Ground-state bootstrap of an anharmonic well in a magnetic field

A spinless particle of unit mass and charge moves in ℝ², with ħ = 1, in a uniform field B = 2 across the plane. H = ½(p − A)² + V, with A = ½B(−y, x) and
  V = x² + 0.5x⁴ − 0.5y² + 0.5y⁴ + 2x²y² − 0.1y.
Bound the ground energy E₀ on both sides.

Bounds, including those on V and trial energies, are rounded outwards (lower ones down, upper ones up). Widths and growth factors come from the printed numbers, and keep two significant digits.

Expanded,
  H = 0.5p_x² + 0.5p_y² − xp_y + yp_x + 0.5x⁴ + 2x²y² + 0.5y⁴ + 1.5x² − 0.1y.
Means are averaged over the symmetry x → −x with complex conjugation. The equations of motion are
  i[H, x] = p_x + y
  i[H, y] = p_y − x
  i[H, p_x] = p_y − 2x³ − 4xy² − 3x
  i[H, p_y] = −p_x − 4x²y − 2y³ + 0.1
and stationarity gives
  O = x: ⟨p_x⟩ + ⟨y⟩ = 0
  O = p_y: −⟨p_x⟩ − 4⟨x²y⟩ − 2⟨y³⟩ + 0.1 = 0
  O = xy: ⟨xp_y⟩ + ⟨yp_x⟩ − ⟨x²⟩ + ⟨y²⟩ = 0
  O = xp_x: ⟨p_x²⟩ + ⟨xp_y⟩ + ⟨yp_x⟩ − 2⟨x⁴⟩ − 4⟨x²y²⟩ − 3⟨x²⟩ = 0
  O = yp_y: ⟨p_y²⟩ − ⟨xp_y⟩ − ⟨yp_x⟩ − 4⟨x²y²⟩ − 2⟨y⁴⟩ + 0.1⟨y⟩ = 0
No operator lowers the ground energy, so ⟨O†[H, O]⟩ ≥ 0:
  O = x − iy: −⟨xp_y⟩ + ⟨yp_x⟩ + ⟨x²⟩ + ⟨y²⟩ + 1 ≥ 0
  O = p_x + ip_y: −⟨p_x²⟩ − ⟨p_y²⟩ + 2⟨x³p_y⟩ − 4⟨x²yp_x⟩ + 4⟨xy²p_y⟩ − 2⟨y³p_x⟩ + 3⟨xp_y⟩ + 0.1⟨p_x⟩ + 5⟨x²⟩ + 5⟨y²⟩ + 1.5 ≥ 0
  O = p_x − ip_y: ⟨p_x²⟩ + ⟨p_y²⟩ − 2⟨x³p_y⟩ + 4⟨x²yp_x⟩ − 4⟨xy²p_y⟩ + 2⟨y³p_x⟩ − 3⟨xp_y⟩ − 0.1⟨p_x⟩ + 5⟨x²⟩ + 5⟨y²⟩ + 1.5 ≥ 0
  O = p_x − ix: −⟨p_x²⟩ + ⟨xp_y⟩ − ⟨yp_x⟩ − 2⟨x⁴⟩ − 4⟨x²y²⟩ + 2⟨y²⟩ + 2 ≥ 0
  O = p_y − iy: −⟨p_y²⟩ + ⟨xp_y⟩ − ⟨yp_x⟩ − 4⟨x²y²⟩ − 2⟨y⁴⟩ + 2⟨x²⟩ + 3⟨y²⟩ + 0.1⟨y⟩ + 0.5 ≥ 0
Products of x and p are Weyl-ordered.

The lowest Landau level and V ≥ −0.199, which a sum of squares proves, give E₀ ≥ 0.801. With mixed moments, H equals 1.32 + v†Gv, where the positive pivots of G's Gaussian elimination show that it is a sum of squares:
  v = (ip_y, p_x, y², ixy, x², y, ix, 1), G = [0.5, 0.305, 0.0348, 0, 0.0344, 0.5879, −0.5, −0.0355; 0.305, 0.5, 0, −0.0137, 0, 0.5, −1.045, 0; 0.0348, 0, 0.5, 0.0009, 0.4923, 0, 0.0153, −0.3801; 0, −0.0137, 0.0009, 1.0154, 0.0009, −0.0062, −0.0001, −0.001; 0.0344, 0, 0.4923, 0.0009, 0.5, 0.0001, 0.0151, −0.3775; 0.5879, 0.5, 0, −0.0062, 0.0001, 0.7602, −0.9213, −0.00835; −0.5, −1.045, 0.0153, −0.0001, 0.0151, −0.9213, 2.255, −0.0156; −0.0355, 0, −0.3801, −0.001, −0.3775, −0.00835, −0.0156, 0.3129], pivots ≈ 0.50, 0.31, 0.50, 1.0, 0.015, 0.0033, 0.0097, 0.023
So E₀ ≥ 1.32.

By themselves, squares O†O with O above weight 2 add nothing, since their leading terms can't cancel. They count in the rows that impose both ⟨O†O⟩ ≥ 0 and ⟨O†[H, O]⟩ ≥ 0. The weights are 1 for x and y and 2 for each momentum. The table has the least and greatest ⟨H⟩ that the constraints allow, for all O up to a weight, from exactly checked semidefinite duals. The width between them is relative to E₀ − min V ≈ 1.82.

constraints | free moments | lower | upper | width | seconds
squares only | 16 | 1.34 | none | — | 0.01
both, weight 2 | 13 | 1.34 | 2.03 | 0.38 | 0.02
both, weight 3 | 27 | 1.6217 | 1.650 | 0.016 | 0.06
both, weight 4 | 43 | 1.623967 | 1.62416 | 1.1×10⁻⁴ | 0.3
both, weight 5 | 70 | 1.62398031 | 1.62398076 | 2.5×10⁻⁷ | 2

A trial state with 46 oscillator states a mode gives E₀ ≤ 1.62398036. With constraints left out at weight 3, each bound's distance from the opposite end of the best interval, [1.62398031, 1.62398036], grows by the factor in brackets:

restriction | lower | upper
momenta appear in no product | 1.610 (×6.1) | 1.94 (×12)
no O above weight 2 mixes variables | 1.575 (×21) | 1.720 (×3.7)
⟨O†[H, O]⟩ ≥ 0 only to weight 2, stationarity kept | 1.34 (×120) | 2.03 (×16)
⟨O†O⟩ only to weight 2 | 1.35 (×120) | 2.03 (×16)

With ⟨H⟩ at most the trial state's energy, the constraints bound other means, beside uncertified values.

mean of | certified at weight 3 | an optimum with squares only
L = xp_y − yp_x | [0.0379, 0.0450] | 0.15
x² + y² | [0.5476, 0.5571] | 0.76
y | [0.053, 0.078] | 0.032
x² − y² | [−0.149, −0.136] | −0.34
(x² + y²)² | [0.5761, 0.5836] | 0.58

The trial states (x + iy)ᵐ exp(−(x² + y²)/4v) have energies
  m = 0: 0.25/v + 1.5v + 5v² ≤ 1.688 at v = 0.25
  m = 1: 0.5/v − 1 + 3v + 15v² ≤ 2.658 at v = 0.23
At B = 0, weight 3 and a trial state put the ground energy in [1.3503, 1.3539], so the diamagnetic shift is in [0.27008, 0.27369]. In other fields, at weight 3:

B | E₀ | ⟨xp_y − yp_x⟩
1 | [1.421, 1.459] | [0.012, 0.039]
3 | [1.923, 1.942] | [0.053, 0.089]
4 | [2.294, 2.305] | [0.082, 0.115]